A Delsarte–Yudin test of the 2-element subsets of 16 objects with all antipodes as a ground state of 1/r on S¹⁴

N = 240 classical particles lie on the unit sphere in ℝ¹⁵, and r is the chord between two. The energy E sums 1/r over all 28680 pairs, and E₀ is its minimum. The candidate is the vectors in ℝ¹⁶ with 2 entries 14 and 14 entries −2, normalized, in the hyperplane of zero sum, together with their negatives.

Bounds are rounded outwards (lower ones down, upper ones up). Unlike other decimals, differences from a bound (also as percentages) use its printed value, and shares of the slack are rounded so that they add up.

Each has squared length 448. Moving j of the positive entries, in C(2, j) C(14, j) ways, lowers the dot product by 256j, so the inner product of the unit vectors is 1 − (4/7)j. The negatives repeat each count with the opposite sign.

With t = x·y = 1 − r²/2, a pair has f(t) = 1/(2 − 2t)^(1/2). The zonal polynomials of S¹⁴ are P₁ = t, P₂ = (15t² − 1)/14, P₃ = (17t³ − 3t)/14, P₄ = (323t⁴ − 102t² + 3)/224, P₅ = (399t⁵ − 190t³ + 15t)/224, … Decimals are calculated from unrounded values, and then rounded.
t | partners n | f | P₂ | P₃ | P₄ | P₅
−1 | 1 | 0.5 | 1 | −1 | 1 | −1
−3/7 | 28 | 0.591608 | 43/343 | −9/2401 | −363/16807 | 207/16807
−1/7 | 91 | 0.661438 | −17/343 | 65/2401 | 79/16807 | −121/16807
1/7 | 91 | 0.763763 | −17/343 | −65/2401 | 79/16807 | 121/16807
3/7 | 28 | 0.935414 | 43/343 | 9/2401 | −363/16807 | −207/16807
So E/N = ½ Σ n f = 86.475. The candidate's structure factors S_k = 1 + Σ n P_k are S₁ = 0, S₂ = 0, S₃ = 0, S₄ = 3952/2401, S₅ = 0, so it's a 3-design. Any configuration's S_k are sums of squares, and for h = Σ c_k P_k,
2E/N = 240c₀ − h(1) + Σ n (f − h) + Σ_(k≥1) c_k S_k.
A bound needs h ≤ f and c₁, c₂, … ≥ 0.

In an ideal 4-design, the 239 partners would have Σt = −1, Σt² = 15, Σt³ = −1, Σt⁴ = 31/17. Radau quadrature puts them at −1 and the roots of 17t² − 1, that is at −1, −0.2425, 0.2425, with weights 1, 119, 119. Let h touch f nearby. The divided differences of f at −1, −1/4, −1/4, 1/4, 1/4 are
order 0: 0.5, 0.632456, 0.632456, 0.816497, 0.816497
order 1: 0.176607, 0.252982, 0.368082, 0.544331
order 2: 0.101833, 0.2302, 0.352498
order 3: 0.102693, 0.244596
order 4: 0.113522
Newton's products expand as
t + 1 = 1 + P₁
(t + 1)(t + 1/4) = 19/60 + (5/4) P₁ + (14/15) P₂
(t + 1)(t + 1/4)² = 13/80 + (201/272) P₁ + (7/5) P₂ + (14/17) P₃
(t + 1)(t + 1/4)²(t − 1/4) = 47/5440 + (155/1088) P₁ + (357/760) P₂ + (35/34) P₃ + (224/323) P₄
So h = 0.726523 + 0.395959 P₁ + 0.292141 P₂ + 0.201432 P₃ + 0.0787276 P₄. The slack f − h = (t + 1)(t + 1/4)²(t − 1/4)² f⁽⁵⁾(ξ)/120 is nonnegative, like every derivative of f. Hence E₀/N ≥ (240c₀ − h(1))/2 ≈ (240 × 0.726523 − 1.69478)/2, and
86.335 ≤ E₀/N ≤ 86.475.

These bounds differ by 0.140, which is 28% of the 0.495 saved over random positions. Of the slack, 6.2% comes from t = −3/7, 4.4% from t = −1/7, 7.7% from t = 1/7, 35.3% from t = 3/7 and 46.4% from S₄. The candidate is not a ground state: numerical descent reaches a verified E/N ≤ 86.365, which is below the candidate's E/N by 0.110, or 79% of the gap. So 86.335 ≤ E₀/N ≤ 86.365.

Lower degrees give 84.3 (degree 1, contacts at −0.004), 85.4 (degree 2, contacts at −1, 0.059) and 86.29 (degree 3, contacts at −0.283, 0.221).